Sharing out the kinetic energy in H₅⁴⁺ as a piece of the face-centred cubic lattice

Nuclei 1–5, each of charge 1, are fixed at (0,0,1), (0,1,0), (1,1,1), (2,1,0) and (2,2,1), in units of 3/√2. An electron in ℝ³, at distances r₁, …, r₅ from them, has H = −½Δ − 1/r₁ − … − 1/r₅ in atomic units. How well do fragments of fewer than 5 nuclei bound its ground energy E from below?

Bounds are rounded outwards (lower ones down, upper ones up). Gaps, and the percentages of them closed, come from the printed bounds.

The point group C₂ makes the sites within {1,5} and {2,4} equivalent. The distances are
site | to 1 | to 2 | to 3 | to 4 | to 5
1 | 0 | 3 | 3 | 5.20 | 6
2 | 3 | 0 | 3 | 4.24 | 5.20
3 | 3 | 3 | 0 | 3 | 3

If H is an average of Hamiltonians with charges on fewer sites, E is at least the average of their ground energies, since H's ground state is a trial state for each of these fragments. If each fragment's weight is shared among its images under C₂, it's enough to match the total charges 2 on {1,5}, 2 on {2,4} and 1 on {3}. Single atoms do best with charge 5 each and the weights 2/5, 2/5 and 1/5, which gives E ≥ −12.5. For more sites, a search with linear programs picks weights, and charges in steps of 0.5. Beyond pairs it skips some sets of sites, favouring the most spread out. Pairs are certified in spheroidal coordinates, larger fragments by Birman–Schwinger.

With nearest-neighbour pairs:
−½Δ − 2.5/r₁ − 2.5/r₂ (sites 3 apart) ≥ −3.983, weight 3/5
−½Δ − 2.5/r₁ − 2.5/r₃ (sites 3 apart) ≥ −3.983, weight 1/5
−½Δ − 2.5/r₂ − 2.5/r₃ (sites 3 apart) ≥ −3.983, weight 1/5
The charges add up: (3/5)(2.5) + (1/5)(2.5) = 2 on {1,5}; (3/5)(2.5) + (1/5)(2.5) = 2 on {2,4}; (1/5)(2.5) + (1/5)(2.5) = 1 on {3}. So E ≥ −(3/5)(3.983) − (1/5)(3.983) − (1/5)(3.983) ≥ −3.983.

With all pairs:
−½Δ − 2.5/r₁ − 2.5/r₄ (sites 5.20 apart) ≥ −3.607, weight 2/5
−½Δ − 2.5/r₁ − 2.5/r₅ (sites 6 apart) ≥ −3.542, weight 1/5
−½Δ − 2.5/r₂ − 2.5/r₃ (sites 3 apart) ≥ −3.983, weight 2/5
The charges add up: (2/5)(2.5) + (1/5)(5) = 2 on {1,5}; (2/5)(2.5) + (2/5)(2.5) = 2 on {2,4}; (2/5)(2.5) = 1 on {3}. So E ≥ −(2/5)(3.607) − (1/5)(3.542) − (2/5)(3.983) ≥ −3.745.

With triples:
−½Δ − 1.5/r₁ − 1.5/r₂ − 1.5/r₅ (sites 3, 6, 5.20 apart) ≥ −1.991, weight 4/9
−½Δ − 1.5/r₁ − 1.5/r₃ − 1.5/r₅ (sites 3, 6, 3 apart) ≥ −2.151, weight 2/9
−½Δ − 2/r₂ − 2/r₃ − 2/r₄ (sites 3, 4.24, 3 apart) ≥ −3.375, weight 1/3
The charges add up: (4/9)(3) + (2/9)(3) = 2 on {1,5}; (4/9)(1.5) + (1/3)(4) = 2 on {2,4}; (2/9)(1.5) + (1/3)(2) = 1 on {3}. So E ≥ −(4/9)(1.991) − (2/9)(2.151) − (1/3)(3.375) ≥ −2.488.

With quadruples:
−½Δ − 1.5/r₁ − 1.5/r₂ − 1.5/r₃ − 1.5/r₄ (sites 3, 3, 5.20, 3, 4.24, 3 apart) ≥ −2.732, weight 1/3
−½Δ − 1/r₁ − 1/r₂ − 1/r₃ − 1/r₅ (sites 3, 3, 6, 3, 5.20, 3 apart) ≥ −1.572, weight 1/4
−½Δ − 1.5/r₁ − 1.5/r₂ − 1.5/r₃ − 1.5/r₅ ≥ −2.692, weight 1/6
−½Δ − 1/r₁ − 1/r₂ − 1/r₄ − 1/r₅ (sites 3, 5.20, 6, 4.24, 5.20, 3 apart) ≥ −1.362, weight 1/4
The charges add up: (1/3)(1.5) + (1/4)(2) + (1/6)(3) + (1/4)(2) = 2 on {1,5}; (1/3)(3) + (1/4)(1) + (1/6)(1.5) + (1/4)(2) = 2 on {2,4}; (1/3)(1.5) + (1/4)(1) + (1/6)(1.5) = 1 on {3}. So E ≥ −(1/3)(2.732) − (1/4)(1.572) − (1/6)(2.692) − (1/4)(1.362) ≥ −2.093.

All 5 nuclei together, with 11 Sturmian shells each, give −1.9001 ≤ E ≤ −1.8911 in 2.0 s. Gaps are measured from −1.8911.
fragments | site sets tried | lower | gap/(−E) | previous gap closed | added time
atoms | 3 | −12.5 | 561% | – | –
nearest-neighbour pairs | 3 | −3.983 | 111% | 80% | 80 ms
all pairs | 6 | −3.745 | 98% | 11% | 0.1 s
triples | 5 | −2.488 | 32% | 68% | 9.4 s
quadruples | 3 | −2.093 | 11% | 66% | 15 s

By weight, the chosen pairs are 4.48 apart, against 3.86 over all 10 pairs. Searching again without one pair and its equivalents takes −3.745 to −3.780 for {2,3}, −3.758 for {1,5} and −3.754 for {1,4}. The pair bound lets each fragment choose its own state, with these uncertified moments:
state | ⟨−½Δ⟩ | ⟨1/r⟩ at 1,5 | ⟨1/r⟩ at 2,4 | ⟨1/r⟩ at 3
{1,4}, charges 2.5, 2.5 | 3.12 | 1.35 | 1.35 | –
{1,5}, charges 2.5, 2.5 | 3.12 | 1.33 | – | –
{2,3}, charges 2.5, 2.5 | 3.01 | – | 1.40 | 1.40
all 5 | 0.47 | 0.353 | 0.406 | 0.850
On average they pay 3.08 of kinetic energy for 6.83 of attraction, where the real state pays 0.47 for 2.4.

The nuclei repel by at least 2.787, so the −2.488 from triples, unlike the atoms' bound, puts this geometry above −0.5, the energy of hydrogen and 4 distant bare nuclei.